Three-photon Rabi model with a Kerr term: can a converged truncation be trusted?

A doublet (σz = ±1, σ₊ = σ₋† = |↑⟩⟨↓|) couples to an untruncated oscillator a. In units of a's quantum,
H = a†a + 2.5σz + 0.00135a†²a² + 0.03(a³ + a†³)(σ₊ + σ₋).
Among the states that H connects to |0,↓⟩ (no quanta), the lowest level seems to settle when a few are kept. Is that plateau the sector's ground energy?

Bounds are rounded outwards (lower ones down, upper ones up). Gaps and percentages come from the printed numbers, and the percentage for the plateau is rounded up.

a³σ₊ annihilates |0,↓⟩, and a†³σ₊ and a†³σ₋ alternately generate |0,↓⟩, |3,↑⟩, |6,↓⟩, |9,↑⟩, |12,↓⟩, …. In this chain d(n) = ⟨n|H|n⟩ and β(n) = ⟨n−1|H|n⟩², counting sites from 0.
|6j,↓⟩: d(2j) = 6j − 2.5 + 0.00135(6j)(6j−1) = 0.0486j² + 5.9919j − 2.5, β(2j) = 0.0009(6j)(6j−1)(6j−2).
|6j+3,↑⟩: d(2j+1) = (6j+3) + 2.5 + 0.00135(6j+3)(6j+2) = 0.0486j² + 6.0405j + 5.5081, β(2j+1) = 0.0009(6j+3)(6j+2)(6j+1).
Thus d = −2.5, 5.5081, 3.5405, 11.5972, 9.6782, 17.7835, 15.9131, 24.067, … and β = 0, 0.0054, 0.108, 0.4536, 1.188, 2.457, 4.4064, 7.182, ….

Cut after sites 1, 2, 3, 4, 6 and 8, the chain gives the upper bounds −2.50067426, −2.50067576, −2.50067577, −2.50067577, −2.50067577 and −2.50067577.

Further along, a flat wave of alternating sign has about this energy:
n | (d(n) + d(n+1))/2 | β(n+1) | β(n+2) | mean d minus both √β
2 | 7.56885 | 0.4536 | 1.188 | 5.81
4 | 13.73085 | 2.457 | 4.4064 | 10.1
10 | 32.80005 | 29.4624 | 38.556 | 21.2
20 | 66.52605 | 214.4394 | 247.104 | 36.2
40 | 141.26805 | 1634.1534 | 1757.7 | 58.9
100 | 423.81405 | 24788.9754 | 25535.088 | 107
200 | 1089.12405 | 196349.9454 | 199300.068 | 200
400 | 3148.74405 | 1562987.8854 | 1574720.028 | 644

For any weight q > 0, a link can lower the energy by at most qψ(n)² + (β/q)ψ(n−1)², by a completed square. So H ≥ diag R, with R(n) = d(n) − q(n) − β(n+1)/q(n+1) and q(0) = 0. The weights q(2j) = 0.00125(6j)(6j−1) and q(2j+1) = 0.00125(6j+3)(6j+2) give
R(2j) = 0.0486j² + 5.9919j − 2.5 − 0.00125(6j)(6j−1) − 0.72(6j+1) = 0.0036j² + 1.6794j − 3.22,
R(2j+1) = 0.0486j² + 6.0405j + 5.5081 − 0.00125(6j+3)(6j+2) − 0.72(6j+4) = 0.0036j² + 1.683j + 2.6206.
So the lowest energy is E ≥ R(0) = −3.22.

Now keep up to 5 sites exact. Beyond site 4, R(n) ≥ R(6) = 1.8506 ≥ x = −2.50069, so there the pivots of H − x, eliminated inwards by p(n) = d(n) − x − β(n+1)/p(n+1), are at least q(n). From q(5) = 0.2625, rounding down:
p(4): 12.17889 − 2.457/0.2625 → 2.81889
p(3): 14.09789 − 1.188/2.81889 → 13.67644
p(2): 6.04119 − 0.4536/13.67644 → 6.00802
p(1): 8.00879 − 0.108/6.00802 → 7.99081
p(0): 0.00069 − 0.0054/7.99081 → 0.00001
All are positive, so E ≥ −2.50069. Each row below is a separate certificate, whose pivots keep more digits than the worked ones. With S = d(0) − E ≈ 6.76e-4:
last site kept | lower (pivots) | upper (chain cut there) | gap/S | time
1 | −2.50106 | −2.50067 | 0.58 | 3 ms
2 | −2.5006835 | −2.5006757 | 0.012 | 4 ms
3 | −2.5006757855 | −2.5006757769 | 1.3e-5 | 4 ms
4 | −2.5006757772 | −2.5006757769 | 4.4e-7 | 5 ms

So the plateau is the lowest level, to within 0.002% of S. The last trial state peaks on site 0, |0,↓⟩, with ⟨a†a⟩ ≈ 2.55e-4 and ⟨σz⟩ ≈ −1.000 (uncertified). The first bound is short by 106409% of S.